The magnetization curve of a spin-½ Heisenberg strip with three sites, two triangles and two squares per cell

Each cell n ∈ ℤ has spins aₙ, bₙ and cₙ of length ½ (ħ = 1), and

H = H₀ − h Sᶻ_total, with H₀ = Σₙ [aₙ·bₙ + aₙ·cₙ + aₙ·aₙ₊₁ + bₙ·cₙ + bₙ·bₙ₊₁ + cₙ·aₙ₊₁].

Bound M, the ground state's Sᶻ per cell, for h ≥ 0.

Bounds on energies, M and h are rounded outwards (lower ones down, upper ones up). Widths come from the printed bounds.

Let e(h) be the ground-state energy per cell. At h = 2.4, the translates of

K = 0.35 a₁·b₁ + 0.65 a₂·b₂ + a₁·c₁ + a₁·a₂ + b₁·c₁ + b₁·b₂ + c₁·a₂ − 1.2 aᶻ₁ − 1.2 aᶻ₂ − 1.5 bᶻ₁ − 0.9 bᶻ₂ − 2.4 cᶻ₁

add up to H. The lowest sectors of K begin at −1.518 for total Sᶻ = −½ (10 states), −2.878 for ½ (10), −2.877 for 3/2 (5) and −2.1 for 5/2 (1). So e(2.4) ≥ −2.878.

Below, L ≤ e comes in the same way from clusters of up to ten spins, with the best added operator that cancels between translates. These are separate certificates, which are not printed, and L(2.4) = −2.709 improves on the bound from K. A matrix-product state with ⟨H₀⟩ ≤ ε and magnetization m (both rounded safely) gives e ≤ U = ε − hm, rounded up. Reversing all spins shows that M ≥ 0 for h > 0. A ground state at h is a trial state at h′, so (h′ − h)M ≤ U(h) − L(h′), and the best h′ on each side gives the last column. A cluster certificate proves M = 1.5 for h > 3.841.

h | ε | m | U | L | proved M
0 | −1.5932 | 0 | −1.5932 | −1.651 | within ±0.15
0.3 | −1.5814 | 0.0715 | −1.6028 | −1.654 | 0 to 0.26
0.6 | −1.5193 | 0.2055 | −1.6426 | −1.679 | 0 to 0.42
0.9 | −1.3849 | 0.3842 | −1.7306 | −1.768 | 0.17 to 0.57
1.2 | −1.2712 | 0.5 | −1.8712 | −1.914 | 0.34 to 0.64
1.5 | −1.1934 | 0.5532 | −2.0232 | −2.067 | 0.42 to 0.75
1.8 | −1.0116 | 0.6639 | −2.2066 | −2.253 | 0.48 to 0.84
2.1 | −0.8223 | 0.761 | −2.4204 | −2.468 | 0.58 to 0.94
2.4 | −0.6027 | 0.8586 | −2.6633 | −2.709 | 0.68 to 1.02
2.7 | −0.3483 | 0.9584 | −2.9359 | −2.979 | 0.77 to 1.11
3 | −0.0631 | 1.0585 | −3.2386 | −3.273 | 0.88 to 1.21
3.3 | 0.2556 | 1.1596 | −3.571 | −3.601 | 0.99 to 1.30
3.6 | 0.661 | 1.2769 | −3.9358 | −3.966 | 1.11 to 1.39
3.9 | 1.5 | 1.5 | −4.35 | −4.35 | 1.5

The trial magnetization rises at every step of this grid until it saturates.

At h = 1.8, the rows 1.2 and 2.4 give (−1.914 + 2.2066)/0.6 ≤ M ≤ (−2.2066 + 2.709)/0.6. That interval depends on the cluster (a run of sites in the order a₁, b₁, c₁, a₂, …) as follows.

best of up to three clusters of each length, by the sum of both L | L(1.2) | L(2.4) | M(1.8) | width, as a part of saturation | time
a₁…b₂ | −2.302 | −2.878 | 0 to 1.12 | 75% | 0.1 s
a₁…c₂ | −2.276 | −2.876 | 0 to 1.12 | 75% | 0.2 s
a₁…a₃ | −2.08 | −2.793 | 0.21 to 0.98 | 51% | 0.3 s
a₁…b₃ | −1.955 | −2.752 | 0.41 to 0.91 | 33% | 0.6 s
b₁…a₄ | −1.923 | −2.752 | 0.47 to 0.91 | 29% | 2 s
first table (up to 10 spins) | −1.914 | −2.709 | 0.48 to 0.84 | 24% | 11 s

The rounded table can't prove an exactly flat plateau, but it limits how wide one can be. A state of magnetization M has ⟨H₀⟩ ≥ L + hM for every row of the first table. To be a ground state it must lie at or below every trial energy, which is possible only between the fields listed here for chosen values of M.

M | ⟨H₀⟩ ≥ | lowest h | highest h
0 | −1.651 | 0 | (−1.5193 + 1.651)/0.2055 ≤ 0.65
1/2 | −1.314 | (−1.314 + 1.5193)/(0.5 − 0.2055) ≥ 0.69 | (−1.0116 + 1.314)/(0.6639 − 0.5) ≤ 1.85
1 | −0.273 | (−0.273 + 0.6027)/(1 − 0.8586) ≥ 2.33 | (0.2556 + 0.273)/(1.1596 − 1) ≤ 3.32